Order of two Bloch levels at Γ in a body-centred cubic lattice with space group I4̄3d

A particle in the infinite continuum has H = −∇² + V, with

V = −2 C₁ − 2 C₂
C₁ = sin 2x cos y sin z + cyclic
C₂ = cos 3x cos 2y sin z − sin 3x cos y cos 2z + cyclic

Lengths are in units of a/2π and energies of (2πħ/a)²/2m, for a cube of side a. Reciprocal vectors G = (h, j, l) have integer entries with h + j + l even, and |G|² = h² + j² + l².

At Bloch vector k = (0, 0, 0), sector A is odd under (x, y, z) → (−z + π/2, y + π/2, −x + 3π/2) and (−x + π/2, z + π/2, −y + 3π/2). Sector B is even under (−y + 3π/2, −x + π/2, z + π/2) and (y + π/2, −x + 3π/2, −z + π/2). Bound their lowest levels, E_A and E_B, and Δ = E_B − E_A. “+ cyclic” adds the two images, under x → y → z → x, of all the terms before it in its sum.

Bounds are rounded outwards (lower ones down, upper ones up), and each term in a sum's upper bound is rounded up. Percentages, and bounds on Δ for this V, come from the printed numbers.

Term by term V ≥ −(2×3 + 2×6) = −18, and subdividing the cell proves V ≥ v = −5.27.

Sector A has symmetrized waves of kinetic energy 2, 4, 10, …, of which nine are needed.

function | kinetic energy t | mean square
f₁ = sin(x + y) + sin(x − y) + cyclic | 2 | 3
f₂ = sin 3x cos y − cos 3x sin z + cyclic | 10 | 3/2
f₃ = cos 2x cos 2y cos 2z | 12 | 1/8
f₄ = sin 2x sin 2y sin 2z | 12 | 1/8
f₅ = sin 3x sin 2y cos z + cos 3x sin y sin 2z + cyclic | 14 | 3/4
f₆ = cos 3x cos 2y sin z + sin 3x cos y cos 2z + cyclic | 14 | 3/4
f₇ = sin 4x cos y sin z + cyclic | 18 | 3/8
f₈ = cos 4x cos 2y + cos 4x cos 2z + cyclic | 20 | 3/2
f₉ = sin 4x cos 3y sin z − sin 4x cos y sin 3z + cyclic | 26 | 3/4

C₁f₁ = (1/2) f₁ + (1/2) f₂ + (3/2) f₄ − (1/2) f₆
C₂f₁ = −3 f₃ − f₅ + f₇ + (1/2) f₈ + (1/2) f₉
Vf₁ = −f₁ − f₂ + 6 f₃ − 3 f₄ + 2 f₅ + f₆ − 2 f₇ − f₈ − f₉

So f₁ has energy θ = 2 − 1 = 1, and squared couplings (after normalization) w₂ = 1²/2 = 0.5, w₃ = 6²/24 = 1.5, w₄ = 3²/24 = 0.375, w₅ = 2²/4 = 1, w₆ = 1²/4 = 0.25, w₇ = 2²/8 = 0.5, w₈ = 1²/2 = 0.5 and w₉ = 1²/4 = 0.25. W = V − v is nonnegative with mean 4.27 in f₁, so Cauchy–Schwarz gives W ≥ |Wf₁⟩⟨Wf₁|/⟨f₁, Wf₁⟩ (Aronszajn). This rank-one term lifts the lowest level of −∇² + v from −3.27 to at least E, for any E between that and the next level, −1.27, at which Σ w/(t + v − E) ≤ 4.27²/(E + 3.27) − 4.27. At E = −1.28 the left side is 0.5/6.01 + 1.875/8.01 + 1.25/10.01 + 0.5/14.01 + 0.5/16.01 + 0.25/22.01 ≤ 0.084 + 0.235 + 0.125 + 0.036 + 0.032 + 0.012 = 0.524 and the right is at least 4.892, so E_A ≥ −1.28. V averages 0 in f₃, so f₁ + u f₃ has energy (1 + 0.5 u + 0.5 u²)/(1 + (1/24) u²), and u = −0.54 gives E_A ≤ 0.87.

Sector B starts at t = 0, 2, 4, …, of which six are needed.

function | t | mean square
g₁ = 1 | 0 | 1
g₂ = sin 2x cos y sin z + sin x sin 2y cos z | 6 | 1/4
g₃ = cos x sin y sin 2z | 6 | 1/8
g₄ = cos 3x cos 2y sin z − cos 2x sin 3y cos z | 14 | 1/4
g₅ = sin 3x cos y cos 2z − sin x cos 3y cos 2z | 14 | 1/4
g₆ = cos 2x sin y cos 3z − cos x cos 2y sin 3z | 14 | 1/4

C₁g₁ = g₂ + g₃
C₂g₁ = g₄ − g₅ + g₆
Vg₁ = −2 g₂ − 2 g₃ − 2 g₄ + 2 g₅ − 2 g₆

Here θ = 0, and w₂ = 2²/4 = 1, w₃ = 2²/8 = 0.5, w₄ = 2²/4 = 1, w₅ = 2²/4 = 1 and w₆ = 2²/4 = 1. Now W has mean 5.27, and E = −3.28 lies between −5.27 and −3.27. The sum is 1.5/4.01 + 3/12.01 ≤ 0.375 + 0.250 = 0.625, against 5.27²/1.99 − 5.27 ≥ 8.686, so E_B ≥ −3.28. V averages −0.25 in g₂, so g₁ + u g₂ has energy (−u + 1.4375 u²)/(1 + 0.25 u²), and u = 0.34 gives E_B ≤ −0.16.

So far −4.15 ≤ Δ ≤ 1.12, which leaves the order open. Now let P project on a sector's n functions of least kinetic energy, listed above or not. Ritz's upper bound ignores the rest. Schur's lower bound keeps the couplings to them, but lowers V to −5.27 among them. Aronszajn's lowers W = V + 5.27 ≥ 0 to WP(PWP)⁻¹PW, and also bounds the second level, which Temple's inequality needs.

sector | n | Ritz (upper) | Schur | Aronszajn | Temple | (upper − best lower)/splitting | time
A | 1 | 1.00 | −1.28 | −1.28 | no bound | 206% | 5 ms
A | 3 | 0.95 | 0.42 | 0.48 | −0.68 | 42% | 4 ms
A | 7 | 0.692 | 0.591 | 0.597 | 0.181 | 8.6% | 5 ms
A | 16 | 0.6192 | 0.6169 | 0.6169 | 0.5933 | 0.21% | 6 ms
A | 36 | 0.61733 | 0.61719 | 0.61720 | 0.61520 | 0.012% | 9 ms
A | 80 | 0.61721109 | 0.61721076 | 0.61721076 | 0.61720087 | 3.0×10⁻⁵% | 19 ms
B | 1 | 0.00 | −3.28 | −3.28 | no bound | 296% | 4 ms
B | 3 | 0.00 | −1.12 | −0.98 | −10.21 | 88% | 4 ms
B | 7 | −0.26 | −0.61 | −0.59 | −2.25 | 30% | 6 ms
B | 18 | −0.4844 | −0.4939 | −0.4935 | −0.5740 | 0.82% | 7 ms
B | 43 | −0.4899 | −0.4926 | −0.4925 | −0.5251 | 0.23% | 13 ms
B | 98 | −0.49202 | −0.49219 | −0.49219 | −0.49530 | 0.015% | 35 ms
B | 218 | −0.49217052 | −0.49217095 | −0.49217096 | −0.49218655 | 3.9×10⁻⁵% | 0.2 s

Hence −1.10938204 ≤ Δ ≤ −1.10938128, and B is lower. Among all the levels at this k (uncertified), E_A is band 2 and E_B is band 1.

First-order perturbation theory gives Δ = −1. Second order gives 1 − 0.5/8 − 1.875/10 − 1.25/12 − 0.5/16 − 0.5/18 − 0.25/24 ≈ 0.576 for A, which is provably too low, by about 3.7% of |Δ|. For B it gives 0 − 1.5/6 − 3/14 ≈ −0.464, which is provably too high, by about 2.5% of |Δ|.

By Hellmann–Feynman, ⟨C⟩ is a level's slope in that term's amplitude. Every term has mean 0 in g₁. The means in the converged states are uncertified, and the last column is proved.

term | mean in f₁ | in state A | in state B | Δ without the term
C₁ | 1/2 | 0.60 | 0.27 | [−1.92, −1.91]
C₂ | 0 | 0.27 | 0.23 | [−1.15, −1.14]